A four-state model of the dipole moment μ_z of HCO⁻, bounded by hand

HCO⁻ lies in the yz plane, with z pointing from C to O and H on the +y side. It has C–H = 1.35 Å, C–O = 1.22 Å and ∠HCO = 109°. Take the Coulomb Hamiltonian Ĥ of 10 electrons (6 more are frozen) in 8 orbitals: 4a′² 5a′² 6a′² 1a″² 7a′² of Hartree–Fock (RHF) in aug-cc-pVDZ, and the 3 virtual combinations closest to the STO-3G space. A is the dipole moment μ_z, Σqz over all charges q, about the centre of nuclear charge (in D).

Keep only the RHF determinant Φ and the normalized parts 1a″² → 2a″² of ĤΦ, 1a″ → 2a″ of AΦ and 7a′² → 8a′² of ĤΦ. In that order, rounding defines a finite model. With rows separated by semicolons, the energy above Φ's, in 0.01 Eh, is
H = [0, 14, 0, 8; 14, 100, 19, 0; 0, 19, 55, 0; 8, 0, 0, 95],
and A = 1.831 + 0.1B, with
B = [0, 0, 34, 0; 0, 60, 34, 0; 34, 34, 30, 0; 0, 0, 0, 5].
Enclose ⟨B⟩ in the lowest eigenvector ψ of H, whose eigenvalue is E₀. Bounds are rounded outwards.

The bounds on s² and 2sΔ, and the second proof's energy U, are rounded up before they are used. Widths and the percentage come from the printed numbers.

Without its first row and column, H has Gershgorin discs that start at 100 − 19 = 81, 55 − 19 = 36 and 95. By interlacing, its second eigenvalue is at least β = 36. The discs of B give −38 ≤ B ≤ 98. A trial vector with mean energy U and variance σ² is within an angle of ψ whose sine s obeys s² ≤ σ²/(σ² + (β − U)²). If B has mean b and variance Δ² in it, splitting ψ along and across it gives b − 2sΔ − s²(b + 38) ≤ ⟨B⟩ ≤ b + 2sΔ + s²(98 − b).

Φ itself has U = b = 0, σ² = 14² + 8² = 260 and Δ² = 34² = 1156. So s² ≤ 260/(260 + 36²) ≈ 0.168, 2sΔ ≤ 27.9, and ⟨B⟩ lies in [−35, 45].

First-order perturbation theory gives (1, −14/100, 0/55, −8/95), and 20 times that rounds to v = (20, −3, 0, −2). Then v·v = 413, Hv = (−58, −20, −57, −30) and Bv = (0, −180, 578, −10), so U = −1040/413 ≈ −2.5182, σ² = 7913/413 − U² ≈ 12.819, b = 560/413 ≈ 1.356 and Δ² = 366584/413 − b² ≈ 885.8. So s² ≤ 12.819/(12.819 + 38.518²) ≈ 0.00857, 2sΔ ≤ 5.52, and ⟨B⟩ lies in [−5, 8].

Correcting each entry but the first by its residual over H_ii − U gives (20, −3 + 27.6/102.5, 57/57.5, −2 + 35/97.5), and 5 times that rounds to v = (100, −14, 5, −8). Then v·v = 10285, Hv = (−260, 95, 9, 40) and Bv = (170, −670, 3074, −40), so U = −27605/10285 ≈ −2.684006, σ² = 78306/10285 − U² ≈ 0.40972, b = 42070/10285 ≈ 4.090 and Δ² = 9928876/10285 − b² ≈ 948.6. So s² ≤ 0.40972/(0.40972 + 38.684²) ≈ 0.000274, 2sΔ ≤ 1.02, and ⟨B⟩ lies in [3.0, 5.2].

A second proof needs no gap. If H + λB − L is positive, its mean in ψ gives λ⟨B⟩ ≥ L − E₀ ≥ L − U, with U = −2.684 from the last v. Each L is just under the lowest eigenvalue of H + λB, found numerically, at the best of 12 round λ of each sign. For λ = 0.02 and L = −2.6146 that matrix is [2.6146, 14, 0.68, 8; 14, 103.8146, 19.68, 0; 0.68, 19.68, 58.2146, 0; 8, 0, 0, 97.7146]. Eliminating from the last row up, exactly but shown rounded, leaves [1.95963, 14, 0.68; 14, 103.8146, 19.68; 0.68, 19.68, 58.2146], then [1.95169, 13.77012; 13.77012, 97.16159], and finally 1.95169 − 13.77012²/97.16159 ≈ 0.0001. All pivots are positive, so ⟨B⟩ ≥ (−2.6146 + 2.684)/0.02 = 3.47.

For λ = −0.02 and L = −2.7756 that matrix is [2.7756, 14, −0.68, 8; 14, 101.5756, 18.32, 0; −0.68, 18.32, 57.1756, 0; 8, 0, 0, 97.6756]. Eliminating from the last row up, exactly but shown rounded, leaves [2.12037, 14, −0.68; 14, 101.5756, 18.32; −0.68, 18.32, 57.1756], then [2.11228, 14.21788; 14.21788, 95.70557], and finally 2.11228 − 14.21788²/95.70557 ≈ 9×10⁻⁵. All pivots are positive, so ⟨B⟩ ≤ (−2.7756 + 2.684)/(−0.02) = 4.58.

The second proof's interval is 2.0 times narrower than the first proof's best. Together they put ⟨B⟩ in [3.47, 4.58], and this model's ⟨A⟩ in [2.178, 2.289] D. Diagonalization (uncertified) gives E₀ = −2.6877, a second eigenvalue of 48.5 against β = 36, and ⟨B⟩ = 4.025, of whose size the width is 28%. With all ¹A′ states of these orbitals, ⟨A⟩ would be 2.20; the bounds cover neither the truncation nor the rounding.